A quantum dot of six unit cubes in two layers

Layer 1:
· A · ·
B C · ·

Layer 2:
· · · ·
· D E F

Layers are stacked along z, with x to the right and y up the page. Bound the lowest eigenvalue λ of the continuum −∇² in the union of A to F, with ψ = 0 on its surface. Where is the coarse lower bound's slack?

Bounds are rounded outwards (lower ones down, upper ones up). Gaps come from the printed bounds.

Enlarging the dot lowers λ, so the enclosing 4×2×2 box gives λ ≥ π²(1/16 + 1/4 + 1/4) ≥ 5.551. The ball of the same volume 6, with a radius just under 1.1273, lies lower too (Faber–Krahn), so λ ≥ π²/1.1273² ≥ 7.766. Along a wall-to-wall chord of length ℓ, the kinetic energy is at least π²/ℓ² per unit probability. Summed over the axis-parallel chords through a point, 1/ℓ² is 1/4 + 1/4 + 1/4 = 3/4 in C; 1/9 + 1/4 + 1 = 49/36 in D; 1/9 + 1 + 1 = 19/9 in E and F; 1/4 + 1 + 1 = 9/4 in A and B. So λ ≥ 3π²/4 ≥ 7.402.

A plane section, which costs at least its own lowest level (certified separately), can replace two of the chords. Each cube then pays for its section and for the chord normal to it.

normal | sections and their lower bounds | a cheapest cube | λ ≥
x | ACD 9.58; B, E, F 19.73 | D: 9.58 + π²/9 | 10.67
y | BCDEF 8.51; A 19.73 | C: 8.51 + π²/4 | 10.97
z | ABC 9.58; DEF 10.96 | C: 9.58 + π²/4 | 12.04

The inscribed 3×1×1 box DEF gives λ ≤ 19π²/9 ≤ 20.84. A better trial state mixes the normalized ground states of four boxes, each extended by zero: u₁ on DEF (3×1×1, level 20.84), u₂ on AC (1×2×1, level 22.21), u₃ on BC (2×1×1, level 22.21) and u₄ on CD (1×1×2, level 22.21). Where they overlap, (∫uᵢuⱼ, ∫∇uᵢ·∇uⱼ) is (0.214, 2.89) for u₁u₄; (0.360, 5.34) for u₂u₃, u₂u₄ and u₃u₄. These are rounded to the safe side, and ψ = 3u₁ + 4u₂ + 4u₃ + 5u₄ has ∫ψ² ≥ 112.74 and ∫|∇ψ|² ≤ 2138.31, so λ ≤ 18.97.

Hersch's method gives each shared face its own number p, and adds p∫ψ² over that face to the energy on one side and −p∫ψ² on the other, which changes nothing in total. Each cube then separates into intervals with these Robin coefficients at their ends (∞ at walls), and λ is at least the lowest cube's level. The table gives each interval's two coefficients and its ground state, with rounded constants and coordinates measured within the cube, and adds up the exact levels, each rounded down.

cube | x ends: ground state | y | z | level ≥
A | (∞, ∞): sin(πx) | (−2.2, ∞): sinh(2.14(1−y)) | (∞, ∞): sin(πz) | 9.86 − 4.58 + 9.86 = 15.14
B | (∞, −2.2): sinh(2.14x) | (∞, ∞): sin(πy) | (∞, ∞): sin(πz) | −4.58 + 9.86 + 9.86 = 15.14
C | (2.2, ∞): sin(2.33(1−x)) | (∞, 2.2): sin(2.33y) | (∞, 1): sin(2.03z) | 5.41 + 5.41 + 4.11 = 14.93
D | (∞, 2.1): sin(2.31x) | (∞, ∞): sin(πy) | (−1, ∞): (1−z) | 5.33 + 9.86 = 15.19
E | (−2.1, 2.2): sinh(2.10(1−x) + 1.9) | (∞, ∞): sin(πy) | (∞, ∞): sin(πz) | −4.41 + 9.86 + 9.86 = 15.31
F | (−2.2, ∞): sinh(2.14(1−x)) | (∞, ∞): sin(πy) | (∞, ∞): sin(πz) | −4.58 + 9.86 + 9.86 = 15.14

Hence λ ≥ 14.93, set by C, which beats the planes' 12.04. Subdividing tightens this. Each row below uses the optimal p on its grid for the lower bound, and Rayleigh–Ritz with piecewise triquadratic functions for the upper one. Graded parts grow as 1:3:5 from both ends.

parts per side | numbers p | functions | lower | upper | gap/upper | time
1 | 5 | 11 | 15.06 | 17.29 | 13% | 10 ms
2 equal | 92 | 207 | 15.66 | 16.96 | 7.7% | 30 ms
4 equal | 944 | 2303 | 16.18 | 16.80 | 3.7% | 0.2 s
4 graded | 944 | 2303 | 16.33 | 16.76 | 2.6% | 0.3 s
6 graded | 3420 | 8591 | 16.51 | 16.73 | 1.3% | 1.4 s

With undivided cubes, the best p makes all 6 levels equal, and their Lagrange multipliers act as probabilities. On the best trial state the 6 inequalities have a total slack of 16.73 − 15.06 ≈ 1.7. The shares, uncertified, are:

cube | multiplier | trial probability | slack
C | 53.2% | 59.8% | 63.3%
D | 22.8% | 20.1% | 24.6%
A | 9.7% | 8.7% | 5.1%
B | 9.7% | 8.6% | 5.0%
E | 4.6% | 2.7% | 2.0%
F | <0.1% | 0.1% | <0.1%